A moment hierarchy for spins 5/2 on a cuboctahedron

All 12 sites have spin s = 5/2. H = Σ J Sᵢ·Sⱼ over 24 bonds:
J = 1 on the path 1–2–…–12, 1–3, 1–6, 1–7, 2–8, 2–9, 3–5, 4–9, 4–10, 5–11, 6–11, 7–12, 8–12, 10–12
It has 2.2×10⁹ states and 48 site symmetries. Enclose its ground-state energy E₀.

Bounds are rounded outwards (lower ones down, upper ones up). Gaps and percentages come from the printed bounds.

Luttinger–Tisza. The matrix J has det(x − J) = x³(x + 2)⁵(x − 2)³(x − 4). Its lowest eigenvalue is −2 (5-fold), so J + μ ⪰ 0 for μ = 2. Then H + ½Σ μSᵢ² is a sum of squares, and E₀ ≥ −½Σ μ s(s+1) = −½(12×2×8.75) ≥ −105.000. With s² instead, unentangled states have ⟨H⟩ ≥ −75.000.

Or split H into solvable pieces and their symmetry images, and add up the minima. S(A) sums the spins on the sites A:
  0.5 S(1,2,3)² ≥ 0.5×(1/2)×(3/2) = 0.375 [8 images]
Subtract the squares' s(s+1) terms, 12×8.75 = 105. So E₀ ≥ 8×0.375 − 105 = −102. Luttinger–Tisza's optimum would make 0.5 S(1,2,3)² ≈ 0.00, below its minimum.

From above, couple spins of sizes a and b to c (a ⊗ b → c), step by step. In a coupled state Sᵢ acts as gᵢS(A) (projection theorem), with g = 1 at first. Joining A to B adds the energy K times the product S(A)·S(B), where K = Σ J gᵢgⱼ over the bonds between them:
  Align S(1,5,8,10) to 10: g = 1/4.
  Align S(2,4) to 5: g = 1/2.
  Align S(3,9) to 5: g = 1/2.
  Align S(6,12) to 5: g = 1/2.
  Align S(7,11) to 5: g = 1/2.
  S(2,4) with S(3,9), 5 ⊗ 5 → 5: product (30 − 30 − 30)/2 = −15, K = 4×1×(1/2)×(1/2) = 1, energy −15; g scales by 1/2 and 1/2.
  S(6,12) with S(7,11), 5 ⊗ 5 → 5: product (30 − 30 − 30)/2 = −15, K = 4×1×(1/2)×(1/2) = 1, energy −15; g scales by 1/2 and 1/2.
  S(2,3,4,9) with S(6,7,11,12), 5 ⊗ 5 → 10: product (110 − 30 − 30)/2 = 25, K = 0, energy 0; g scales by 1/2 and 1/2.
  S(1,5,8,10) with S(2,3,4,6,7,9,11,12), 10 ⊗ 10 → 0: product (0 − 110 − 110)/2 = −110, K = 16×1×(1/8)×(1/4) = 0.5, energy −55.
So E₀ ≤ −2×15 − 55 = −85, with S = 0.

Matrix-product states of spin 0 keeping 10, 30, 100 and 300 multiplets (22 s) certify E₀ ≤ −85.823, −88.175, −88.670 and −88.754. From below, minimize ⟨H⟩ over moments that obey ⟨O†O⟩ ≥ 0 for O in a growing span of operators, and two commutator conditions that any ground state meets. Quadratics are Sᵢ·Sⱼ, Sᵢ×Sⱼ and the symmetric traceless tensors SᵢᵃSⱼᵇ (also with i = j). Gaps are relative to the best trial energy, −88.754:
  the identity and the 12 spins, which is Luttinger–Tisza with the best μ (4 moments, <0.1 s): E₀ ≥ −105.000, gap 18%
  + quadratics on the 24 bonds (39 moments, <0.1 s): E₀ ≥ −93.821, gap 5.7%
  + quadratics on 60 pairs within distance 2 (73 moments, 0.1 s): E₀ ≥ −93.478, gap 5.3%
  + quadratics on all 66 pairs (73 moments, 0.1 s): E₀ ≥ −93.362, gap 5.2%
  + ⟨[H, Sᵢ·Sⱼ×Sₖ]⟩ = 0 (73 moments, <0.1 s): E₀ ≥ −93.317, gap 5.1%
  + ⟨[O†, [H, O]]⟩ ≥ 0 (73 moments, 0.3 s): E₀ ≥ −92.155, gap 3.8%
  + Sᵢ(Sⱼ·Sₖ) and Sᵢ·Sⱼ×Sₖ on connected sites (489 moments, 1 s): E₀ ≥ −90.437, gap 1.9%
So −7.5365 ≤ E₀/12 ≤ −7.3961. Entanglement gains at least −75 + 88.754 = 13.754, and the enclosure's width, 1.683, is 12% of that.

The quadratics gain 11.638 in reaching −93.362. That bound falls to −95.159 (15% of the gain lost) without Sᵢ·Sⱼ, falls to −104.730 (98% of the gain lost) without Sᵢ×Sⱼ and falls to −93.473 (under 1% of the gain lost) without the tensors.

Uncertified mean ⟨Sᵢ·Sⱼ⟩ in the last relaxation (trial state in brackets):
  distance 1: −3.77 (−3.70) on 24 pairs like 1–2
  distance 2: 0.59 (−1.31) on 24 pairs like 1–4, 2.58 (4.34) on 12 pairs like 1–5
  distance 3: −1.19 (2.59) on 6 pairs like 1–10
The pieces' gap of 15% arises as the trial state's unrounded correlations give 0.5 S(1,2,3)² ≈ 2.0 against 0.375.

With ⟨H⟩ at most the trial energy, quadratics and commutators certify that in any ground state ⟨Sᵢ·Sⱼ⟩, averaged over the 24 pairs like 1–4, is in [−2.79, 3.13], which leaves its sign open. Likewise S(S+1) ≤ 15, so the total spin is at most 3.